Ground-state conditions that use the Hamiltonian: two N–H σ bonds and one N–O σ bond of hydroxylamine with its N–H3 and N–H4 bonds stretched to 2.05 Å

Hydroxylamine (H₃NO, SMILES NO), with its N–H3 and N–H4 bonds stretched from 1.02 to 2.05 Å. Bond lengths in Å: N–O 1.43. We keep 6 electrons in 6 localized RHF/cc-pVDZ orbitals, and freeze the other 12. Filled in the mean field: 1 = σ(N–O), 2 = σ(N–H3), 3 = σ(N–H4). Empty: 4 = σ*(N–H3), 5 = σ*(N–H4), 6 = σ*(N–O).

H = Σ h_pq E_pq + ½ Σ (pq|rs)(E_pq E_rs − δ_qr E_ps), where E_pq = a_p†a_q + b_p†b_q, and a and b annihilate up and down electrons. Our bounds are for this finite model, defined by these rounded integrals, with h_pq = h_qp, (pq|rs) = (qp|rs) = (rs|pq) and all others zero. Repulsion integrals under 15 were replaced by their mean field. All energies are in millihartree.
h11 = −3157, h22 = −2265, h33 = −2265, h44 = −2102, h55 = −2102, h66 = −2325, h12 = −58, h13 = −58, h16 = −284, h23 = −183, h24 = −528, h25 = −18, h26 = −37, h34 = −18, h35 = −528, h36 = −37, h45 = 49, h46 = −10, h56 = −10
(11|11) = 774, (11|22) = 366, (11|33) = 366, (11|44) = 376, (11|55) = 376, (11|66) = 700, (22|22) = 469, (22|33) = 330, (22|44) = 469, (22|55) = 326, (22|66) = 388, (33|33) = 469, (33|44) = 326, (33|55) = 469, (33|66) = 388, (44|44) = 497, (44|55) = 328, (44|66) = 403, (55|55) = 497, (55|66) = 403, (66|66) = 700
(16|16) = 205, (23|23) = 22, (24|24) = 182, (25|25) = 16, (26|26) = 15, (34|34) = 16, (35|35) = 182, (36|36) = 15, (45|45) = 21, (46|46) = 19, (56|56) = 19
(11|16) = −43, (11|23) = 40, (11|24) = 138, (11|26) = 19, (11|35) = 138, (11|36) = 19, (11|45) = −46, (22|16) = 82, (22|23) = 29, (22|24) = 32, (22|34) = 27, (22|35) = 110, (33|16) = 82, (33|23) = 29, (33|24) = 110, (33|25) = 27, (33|35) = 32, (44|16) = 81, (44|23) = 20, (44|25) = −21, (44|34) = 24, (44|35) = 115, (44|45) = −17, (55|16) = 81, (55|23) = 20, (55|24) = 115, (55|25) = 24, (55|34) = −21, (55|45) = −17, (66|23) = 45, (66|24) = 158, (66|35) = 158, (66|45) = −51
(16|23) = 17, (16|24) = 58, (16|35) = 58, (23|24) = 35, (23|35) = 35, (24|35) = 65, (24|45) = −34, (26|46) = 15, (35|45) = −34, (36|56) = 15

We want to raise a lower bound on the energy E of the lowest singlet by using that it is an eigenstate, and not just any state. The variational 2-RDM (two-electron reduced density matrix) lower bound, or bootstrap, is a semidefinite program. Its unknowns are the one- and two-body moments (expectation values), and it minimizes ⟨H⟩ under conditions that the true state meets. The moments that it finds, the minimizer, need not be those of any state. They can be taken real, and averaged over spin rotations. They obey the sum rules ⟨N⟩ = 6, ⟨E_pq N⟩ = 6⟨E_pq⟩ and ⟨S²⟩ = 0, with ⟨b_p†a_q S₊⟩ = 0 since S₊ = Σ a_p†b_p annihilates a singlet. The usual conditions are ⟨O†O⟩ ≥ 0 for every O that removes two electrons (the P condition), adds two (Q) or moves one (G), and each splits into a singlet and a triplet block by the spin of O. We first tried the removal, attachment and spin-flip conditions below on top of P, Q and G, with thresholds just under the exact ones, but together they closed under 1% of the gap. So, to give them more to do, we start with P and Q alone. At each step we try further conditions, going on to larger ones, up to a limit, if none gains much. We shortlist them by their results, and from that list keep the cheapest that gains at least three quarters as much as the best.

For orbital 1, say, α1 = a1†a1, β1 = b1†b1, α1′ = 1 − α1, n1 = E11, m1 = 2 − n1, S1 is its spin, and z1, s1 and d1 project on zero, single and double occupation. A configuration lists the number of electrons in each orbital. The upper bound comes from a trial state, here the lowest singlet eigenvector, at −9651.409. Its main configurations, with their weights rounded down, are 222000 67.5%, 202200 11.7%, 220020 11.7%, 200220 1.9%, 221100 1.2%, 212010 1.2%. Numbers are computed in floating point unless they are called proved. Proved bounds are rounded outwards. Unproved energies and gains can be off by 1 in their last digit, as we round them so that they add up. Working uses the printed numbers, an expectation value given without working uses the unrounded moments, and a 0 may be a small number rounded.

Erdahl's T1 condition is ⟨O†O + OO†⟩ ≥ 0 for any sum O of products of three annihilators. The three-body terms cancel.
If O takes the state into sectors whose energies are all at least E + Δ, then ⟨O†[H, O]⟩ ≥ Δ⟨O†O⟩. With O a combination of single annihilators (removal) or creators (attachment), this is a matrix condition on the two-body moments, as in the extended Koopmans theorem. For spin flips, O is a combination of the a_p†b_q, and we add the same inequality for O†, which cancels the three-body terms.

We need proved thresholds Δ. The trial state proves E ≤ −9651.408, and P, Q, G and all of T1 prove these bounds on the neighbouring sectors, all rounded outwards.
Removing an electron gives a doublet, at least −9209.002. So removal energies are at least −9209.002 − (−9651.408) ≥ 442.
Adding an electron gives a doublet, at least −9607.559. So attachment energies are at least −9607.559 − (−9651.408) ≥ 43.
Flipping a spin gives a triplet, at least −9616.452. So spin-flip energies are at least −9616.452 − (−9651.408) ≥ 34.

Step 1. P and Q give −10094.491, which leaves a gap of 443.082. We show a few of the moments, rounded, in units of 10⁻³. We mostly pick ones that differ a lot from the trial state's, or that a test below depends on.
moment | meaning | trial state | minimizer
m1 | holes in σ(N–O) | 35 | 243
n4 | electrons in σ*(N–H3) | 322 | 724
n6 | electrons in σ*(N–O) | 30 | 240
m2m3 | holes in σ(N–H3) times holes in σ(N–H4) | 102 | 1540
m3n5 | holes in σ(N–H4) times electrons in σ*(N–H4) | 592 | 1351
n4n5 | electrons in σ*(N–H3) times electrons in σ*(N–H4) | 108 | 1580
E42E53 | electrons from σ(N–H3) to σ*(N–H3) and from σ(N–H4) to σ*(N–H4) | −102 | −2017
Against the trial state, the minimizer changes the terms of H that move no electrons by +217.21. Among the others, it saves most on moving two electrons from σ(N–H3) and σ(N–H4) to σ*(N–H3) and σ*(N–H4) (−248.90), then two electrons from σ(N–O) and σ(N–H3) to σ*(N–H3) and σ*(N–O) (−94.92), then two electrons from σ(N–O) and σ(N–H4) to σ*(N–H4) and σ*(N–O) (−94.92).
With K = n4 + n5 + n6 electrons excited, ⟨K(K − 1)⟩/⟨K⟩ would be 1 for double excitations alone. It is 1.29 in the trial state and 3.04 in the minimizer, whose excitations come in larger bunches.

The largest Δ at which each condition holds in the trial state is 476 for removal, 96 for attachment and 56 for spin flips, and in the minimizer 391, 19 and 6. That leaves out the eigenvectors of the right-hand side's matrix with eigenvalues under 0.0001.

At each step we search separately for broken removal, attachment and spin-flip inequalities, and reserve up to two numbered tests for them in this step, and up to one in each later step, even if other kinds of test promise more. To find the other numbered tests, we scan thousands of simple inequalities at the minimizer, and pick a few that it breaks, favouring short ones with a large estimated gain.

(1) This tests the energy of removing an electron from σ(N–H3) and σ*(N–H3), with O = −b2 + b4. We write out the commutator's largest terms, with the moments as plain numbers, and add the others last.
⟨O†[H, O]⟩ = ⟨370 m2n4 + 426 − 399 n4 − 104.5 m2m3 − 101.25 n4n5 + 209 m3 − 203 n5 + …⟩ = 370(1.3509) + 426 − 399(0.7242) − 104.5(1.54) − 101.25(1.5802) + 209(0.7224) − 203(0.7242) + 106.19 ≈ 426.11
⟨O†O⟩ = ⟨1 − ½ m2 + ½ n4 − E42⟩ = 1.0016
With Δ = 442, ⟨O†[H, O]⟩ − Δ⟨O†O⟩ = 426.11 − 442(1.0016) ≈ −16.6, which is impossible. The trial state gives 71.45. Mixing in 16.6/88.05 ≈ 19% of the trial state would repair it, so alone it can close at most that much of the gap.

(2) This tests the energy of flipping a spin in σ(N–O) and σ*(N–O), with O = a1†b1 + a6†b6.
⟨[O†, [H, O]]⟩ = ⟨58 E21 + 58 E31 + 40 S2·S6 + 40 S3·S6 + (152/3) S5·S6 + (152/3) S4·S6 − 20 E53n6 + …⟩ = 58(0.0341) + 58(0.0341) + 40(−0.0207) + 40(−0.0207) + (152/3)(−0.0116) + (152/3)(−0.0116) − 20(−0.0255) + 0.65 ≈ 2.28
⟨O†O + OO†⟩ = ⟨m1 + n6 − 2 z1 − 2 d6 + (8/3) S1·S6⟩ = 0.1793
With Δ = 34, ⟨[O†, [H, O]]⟩ − Δ⟨O†O + OO†⟩ = 2.28 − 34(0.1793) ≈ −3.82, which is impossible. The trial state gives 3.27. So alone it can close at most 3.82/7.09 ≈ 54% of the gap.

(3) X = α3′ + β3′ − α5 takes integer values, so X(X − 1) ≥ 0.
⟨½X(X − 1)⟩ = ⟨α5 + α3′β3′ − α3′α5 − β3′α5⟩ = 362 + 109 − 351 − 325 = −205, which is impossible. The trial state gives 10.7.

T2 is like T1, but for products of a creator followed by two annihilators. Three sets in braces give the orbitals for each of O's three factors. We can ask that a few orbitals have a positive reduced density matrix, with only the electron numbers and spins that the other orbitals can complete. Its higher moments are new unknowns, shared with any other condition on those orbitals.
A condition's cost is its number of Lagrange multipliers: one for an equation or inequality, and r(r + 1)/2 for each spin block with r rows, which makes 2034 for P, Q and G. Its least eigenvalue is that of its matrix at the current minimizer, in the moments' units, with a row for each distinct product of operators. Its gain is the rise in the bound when we add it and solve again. A density matrix has a row for each allowed state. Higher moments are chosen to make the least eigenvalue as large as possible, even where kept conditions share them.
To search for good orbitals for a type of condition, we estimate the gains of many choices, solve with up to three of the most promising, and list the best. Other candidates may just take the orbitals of a numbered test. In all we solve with 14 conditions, and list 10.
condition | cost | least eigenvalue | gain
(1) alone | 1 | – | 3.453
(2) alone | 1 | – | 0.461
density matrix of {3,5} | 15 | −52 | 8.000
removal energies ≥ 442 | 21 | – | 22.068
attachment energies ≥ 43 | 21 | – | 0.580
(3) for every choice of orbitals | 30 | – | 10.476
T2 on {2,4}†{3,5}{3,4,5} | 157 | −642 | 99.497
spin-flip energies ≥ 34 | 666 | – | 6.354
singlet G | 666 | −1423 | 425.402
triplet G | 666 | −227 | 15.633
We keep singlet G, and the gap falls to 17.680.

Step 2.
moment | meaning | trial state | minimizer
d6 | σ*(N–O) doubly occupied | 13 | 19
m2n5 | holes in σ(N–H3) times electrons in σ*(N–H4) | 123 | 496
m3n4 | holes in σ(N–H4) times electrons in σ*(N–H3) | 123 | 496
E52E43 | electrons from σ(N–H3) to σ*(N–H4) and from σ(N–H4) to σ*(N–H3) | −81 | −377
E53E24 | electrons from σ(N–H4) to σ*(N–H4) and from σ*(N–H3) to σ(N–H3) | 86 | 155
⟨K(K − 1)⟩/⟨K⟩ is 2.21, against 1.29 in the trial state.

(4) This tests the energy of flipping a spin in σ*(N–H3) and σ*(N–H4), with O = a4†b4 + a5†b5.
⟨[O†, [H, O]]⟩ = ⟨(260/3) E52E43 − (520/3) E53E24 − (260/3) E42E53 − (260/3) E23E54 + (1456/3) S3·S5 + (1456/3) S2·S4 − 58 E61E53 + …⟩ = (260/3)(−0.3766) − (520/3)(0.1551) − (260/3)(−0.2254) − (260/3)(−0.1101) + (1456/3)(−0.0187) + (1456/3)(−0.0187) − 58(−0.0833) + 34.77 ≈ −9
⟨O†O + OO†⟩ = ⟨n4 + n5 − 2 d4 − 2 d5 + (8/3) S4·S5⟩ = 0.0285
With Δ = 34, ⟨[O†, [H, O]]⟩ − Δ⟨O†O + OO†⟩ = −9 − 34(0.0285) ≈ −9.97, which is impossible. The trial state gives 11.9. So alone it can close at most 9.97/21.87 ≈ 46% of the gap.

(5) W = 2 S1·S6 − S4·S6 vanishes unless σ*(N–O) has an unpaired electron. If only orbital 1 has one too, W ≥ −3/2, and if only 4 has, W ≥ −¼. If both have, W is ¼ in the quartet and −¼ ± ½√7 in the doublets. So, rounding down, W ≥ −(13/8) s6.
⟨(13/8) s6 + 2 S1·S6 − S4·S6⟩ = (13/8)(−5) + 2(−7) − 3 ≈ −25.1, which is impossible. The trial state gives 0.7.

The stability condition is ⟨[O†, [H, O]]⟩ ≥ 0 for every combination O of the E_pq, which keeps N and S and so can't lower the energy.
We solve with 15 conditions, and list 11.
condition | cost | least eigenvalue | gain
(5) alone | 1 | – | 0.689
(4) alone | 1 | – | 0.423
removal energies ≥ 442 | 21 | – | 0.000
attachment energies ≥ 43 | 21 | – | 0.000
T2 on {2,3,4,5}†{4}{5} | 46 | −28 | 2.569
density matrix of {1,4,6} | 105 | −1.1 | 1.323
density matrix of {3,4,5} | 105 | −8.4 | 7.149
T2 on {2,4}†{3,5}{3,4,5} | 157 | −82 | 3.309
triplet G | 666 | −122 | 8.661
spin-flip energies ≥ 34 | 666 | – | 2.339
stability condition | 666 | – | 0.000
The last addition has cut the gain of removal energies ≥ 442 from 22.068 to 0.000. We keep the density matrix of {3,4,5}, and the gap falls to 10.531.

Step 3. The unit is now 10⁻⁴.
moment | meaning | trial state | minimizer
d6 | σ*(N–O) doubly occupied | 135 | 189
m1m3 | holes in σ(N–O) times holes in σ(N–H4) | 136 | 496
S1·S6 | spin correlation of σ(N–O) and σ*(N–O) | −20 | −64
S2·S4 | spin correlation of σ(N–H3) and σ*(N–H3) | −38 | −118
E42E53 | electrons from σ(N–H3) to σ*(N–H3) and from σ(N–H4) to σ*(N–H4) | −1020 | −1736

(6) The spin of σ*(N–O) can't pair fully with σ(N–O) and σ(N–H4) at once. They have spin j ≤ 1, and its product with a spin ½ is at least −(j + 1)/2. So S6·(S1 + S3) ≥ −s6.
⟨s6 + S1·S6 + S3·S6⟩ = −26 + (−64) + 1 = −89, which is impossible. The trial state gives 7.9.

We solve with 12 conditions, and list 8.
condition | cost | least eigenvalue | gain
(6) alone | 1 | – | 0.362
density matrix of {1,6} | 15 | −16 | 1.016
attachment energies ≥ 43 | 21 | – | 0.000
removal energies ≥ 442 | 21 | – | 0.000
(6) for every choice of orbitals | 60 | – | 0.738
T2 on {2,5}†{2,4}{3,5} | 172 | −145 | 1.139
spin-flip energies ≥ 34 | 666 | – | 0.000
triplet G | 666 | −170 | 3.143
We keep triplet G, and the gap falls to 7.388.

Step 4.
moment | meaning | trial state | minimizer
m2n5 | holes in σ(N–H3) times electrons in σ*(N–H4) | 1235 | 1735
m3n4 | holes in σ(N–H4) times electrons in σ*(N–H3) | 1235 | 1713
E42 | an electron from σ(N–H3) to σ*(N–H3) | −232 | −176
E23E54 | electrons from σ(N–H4) to σ(N–H3) and from σ*(N–H3) to σ*(N–H4) | −1241 | −2031
E42E53 | electrons from σ(N–H3) to σ*(N–H3) and from σ(N–H4) to σ*(N–H4) | −1020 | −1846
Against the trial state, the minimizer changes the terms of H that move no electrons by +12.66. Among the others, it saves most on moving two electrons from σ(N–H3) and σ(N–H4) to σ*(N–H3) and σ*(N–H4) (−10.74).

(7) This tests the amplitude for moving two electrons from σ(N–H4) and σ*(N–H3) to σ(N–H3) and σ*(N–H4) with the T1 operators u = a2b3a5, v = a3b3a4 and w = a2a5b5, writing (u,v) for ⟨u†v + vu†⟩.
(u,u) = ⟨α2β3α5 + α2′β3′α5′⟩ = ⟨α5 + α2′β3′ − α2′α5 − β3′α5⟩ = 1688 + 370 − 471 − 1502 = 85
(v,v) = ⟨α3β3α4 + α3′β3′α4′⟩ = ⟨α4 + α3′β3′ − α3′α4 − β3′α4⟩ = 1717 + 1481 − 489 − 368 = 2341
(w,w) = ⟨α2α5β5 + α2′α5′β5′⟩ = ⟨α2′ − α2′α5 − α2′β5 + α5β5⟩ = 1683 − 471 − 396 + 1508 = 2324
(u,v) = ⟨a2†a5†a4a3⟩ = −569
(u,w) = ⟨b5†b3α2′ − b5†b3α5⟩ = 7 − 193 = −186
(v,w) = 0
For O = 13u + 3v + w, (O,O) = 169(85) + 9(2341) + 2324 + 78(−569) + 26(−186) + 6(0) = −11460, which is impossible. The trial state gives 6244. So alone it can close at most 11460/17704 ≈ 65% of the gap.

T2′ extends T2 by letting each of its two squares add its own single annihilators, on any of the same orbitals, to O. Braces limit O to some orbitals. Doublet or quartet limits O to that spin.
We solve with 21 conditions, and list 11.
condition | cost | least eigenvalue | gain
(7) alone | 1 | – | 0.256
(7) with any coefficients | 6 | −64 | 0.257
removal energies ≥ 442 | 21 | – | 0.000
attachment energies ≥ 43 | 21 | – | 0.000
T2′ on {1,2} | 81 | 19 | 0.000
density matrix of {2,4,5} | 105 | −9.4 | 1.194
T2 on {2,5}†{2,4}{3,5} | 172 | −125 | 0.702
T1 on {2,3,4,5} | 220 | −203 | 2.324
quartet T2 on {1,2,3,5}†{2,4,5}{3,4,5} | 300 | −191 | 1.454
T2 on {2,4,5}†{2,4}{3,5} | 378 | −193 | 0.979
spin-flip energies ≥ 34 | 666 | – | 0.000
We keep T1 on {2,3,4,5}, and the gap falls to 5.064.

Step 5.
moment | meaning | trial state | minimizer
n4 | electrons in σ*(N–H3) | 3224 | 3410
S2·S3 | spin correlation of σ(N–H3) and σ(N–H4) | −56 | −112
S3·S4 | spin correlation of σ(N–H4) and σ*(N–H3) | −112 | −161
E52E43 | electrons from σ(N–H3) to σ*(N–H4) and from σ(N–H4) to σ*(N–H3) | −812 | −1132
E61E53 | electrons from σ(N–O) to σ*(N–O) and from σ(N–H4) to σ*(N–H4) | −674 | −911

We solve with 18 conditions, and list 9.
condition | cost | least eigenvalue | gain
attachment energies ≥ 43 | 21 | – | 0.000
removal energies ≥ 442 | 21 | – | 0.000
density matrix of {2,4,5} | 105 | −2.5 | 0.344
quartet T2 on {1,2,3,5}†{2,4,5}{3,4,5} | 300 | −44 | 0.169
T2 on {2,3,4,5}†{6}{1,2,3} | 378 | −61 | 0.530
spin-flip energies ≥ 34 | 666 | – | 0.000
T2 on {1,2,3,5,6}†{6}{1,2,4,6} | 750 | −57 | 0.436
density matrix of {2,3,4,5} | 860 | −2.5 | 2.055
T1 on {1,2,3,5,6} | 875 | −67 | 0.618
We keep the density matrix of {2,3,4,5}, and the gap falls to 3.009.

How much does the threshold matter? The least removal energy, from the sectors' lowest eigenvalues, is 449.5. We impose the removal condition with several thresholds, valid or not.
Δ | bound at the start | with our other additions
392 | −10094.488 | −9654.418
442 | −10072.423 | −9654.418
480 | −9985.704 | −9654.307
505 | −9910.852 | −9648.172
575 | −9674.372 | over 100 above the trial state
From Δ = 505 on, a result lies above the trial state's −9651.409. So a threshold that is only guessed can give a false bound.

Our five additions cost 2517. Leaving out each addition in turn would lose 200.411, 0.000, 1.059, 0.000 and 2.055. So T1 on {2,3,4,5}, for one, could now be dropped. For comparison, P, Q and G leave 9.019 alone, or 0.628 with all of T2′.

For the conditions that we kept, the Lagrange multipliers write H as a constant plus terms with nonnegative expectation values (a sum-of-squares certificate, too long to print). Rounding them and the trial state, checking in exact arithmetic and rounding the result outwards proves −9654.419 ≤ E ≤ −9651.408.
Evaluating the certificate in the trial state shows where the remaining gap is, rounded so as to add up: 0.196 in P, 0.250 in Q, 1.330 in singlet G, 0.110 in the density matrix of {3,4,5}, 0.521 in triplet G and 0.602 in the density matrix of {2,3,4,5}. The other condition has under 0.001.